Ground state of a quantum graph with one independent loop and six Dirichlet ends

The wires are AB, AC, BE, CD, EF, EH, HJ, AO, DO, IO, IO of length 1; BD, EG, HI, CO, HO of length 3. On each, the Hamiltonian is −d²/dx². At an end marked O, ψ = 0. At the vertices A to J, ψ is continuous and its outgoing slopes add up to zero. Bound the lowest level λ₁.

Bounds are rounded outwards (lower ones down, upper ones up), and the tabulated energies are rounded up. Gaps come from the printed bounds.

The total length is 26, and cutting EF, EG or HJ would isolate a part from O, so rearrangement onto an interval with one free end gives λ₁ ≥ π²/2704 ≥ 0.00365.

The torsion function w solves −w″ = 1. Its vertex values, named after the vertices, obey Σ(own − neighbour's)/ℓ = Σℓ/2, summed over a vertex's wires, of lengths ℓ:

6A − 2B − 2C = 3
−6A + 14B − 2D − 6E = 15
−6A + 14C − 6D = 15
−2B − 6C + 14D = 15
−3B + 10E − 3F − G − 3H = 9
−2E + 2F = 1
−2E + 2G = 9
−3E + 8H − I − 3J = 12
−2H + 14I = 15
−2H + 2J = 1

So (A, B, C, D, E, F, G, H, I, J) = (1137, 1971, 1131, 987, 2618, 2721, 3545, 2235, 540, 2338)/206.

wire | ℓ | w, with x from the first end | maximum | ∫w | ∫w²
AB | 1 | 1137/206 + 937x/206 − x²/2 | 9.568 at B | 7.627 | 59.54
AC | 1 | 1137/206 + 97x/206 − x²/2 | 5.630 at x = 97/206 | 5.588 | 31.23
BD | 3 | 1971/206 − 19x/206 − x²/2 | 9.568 at B | 23.789 | 194.68
BE | 1 | 1971/206 + 375x/103 − x²/2 | 12.71 at E | 11.222 | 126.75
CD | 1 | 1131/206 − 41x/206 − x²/2 | 5.490 at C | 5.224 | 27.33
EF | 1 | 1309/103 + x − x²/2 | 13.21 at F | 13.042 | 170.12
EG | 3 | 1309/103 + 3x − x²/2 | 17.2087 at G | 47.126 | 745.69
EH | 1 | 1309/103 − 140x/103 − x²/2 | 12.71 at E | 11.862 | 141.01
HI | 3 | 2235/206 − 128x/103 − x²/2 | 10.85 at H | 22.456 | 185.36
HJ | 1 | 2235/206 + x − x²/2 | 11.35 at J | 11.183 | 125.08
AO | 1 | 1137/206 − 517x/103 − x²/2 | 5.519 at A | 2.843 | 10.62
CO | 3 | 1131/206 − 34x/103 − x²/2 | 5.490 at C | 10.485 | 44.52
DO | 1 | 987/206 − 442x/103 − x²/2 | 4.791 at D | 2.479 | 8.06
HO | 3 | 2235/206 − 218x/103 − x²/2 | 10.85 at H | 18.524 | 144.15
IO | 1 | 270/103 − 437x/206 − x²/2 | 2.621 at I | 1.394 | 2.52
IO | 1 | 270/103 − 437x/206 − x²/2 | 2.621 at I | 1.394 | 2.52

For a positive function, the least value of −w″/w is a lower bound (Barta), so λ₁ ≥ 1/max w ≥ 0.05811. As a trial state, w gives λ₁ ≤ ∫w/∫w² ≈ 196.24/2019.2, at most 0.09719.

Grounding one more vertex (ψ = 0 there) gives a lowest level of at most λ₂. The new torsion function peaks at 14.44 for A, 10.29 for B, 15.67 for C, 15.79 for D, 9/2 for E, 9.988 for F, 8.302 for G, 9.710 for H, 16.59 for I and 13.14 for J. With E grounded it has A = 883/358, B = 909/358, C = 1203/358, D = 1029/358, F = 1/2, G = 9/2, H = 3, I = 3/2, J = 7/2 and peaks at G, so Barta gives λ₂ ≥ 0.222.

With more digits, the energy of w is 196.239/2019.17 ≈ 0.097188, and its variance is 26/2019.17 − 0.097188² ≈ 0.003431. Temple's bound is 0.097188 − 0.003431/(0.222 − 0.097188), so λ₁ ≥ 0.06969, above Barta's 0.05811. Each further step solves −v″ = w and replaces w by v. The table gives its energy and variance, and Temple's bound both with λ₂ ≥ 0.222 and with λ₂ ≥ 0.307, which an exact count of levels proves.

step | upper | variance | lower, with 0.222 | with 0.307 | smaller gap/upper | time so far
1 | 0.097189 | 0.003431 | 0.06969 | 0.08083 | 17% | <1 ms
2 | 0.090576 | 0.000121 | 0.08965 | 0.09001 | 0.62% | 2 ms
3 | 0.0901004 | 9.5×10⁻⁶ | 0.090028 | 0.090056 | 0.049% | 5 ms
4 | 0.09006106 | 7.96×10⁻⁷ | 0.0900550 | 0.0900573 | 0.0042% | 8 ms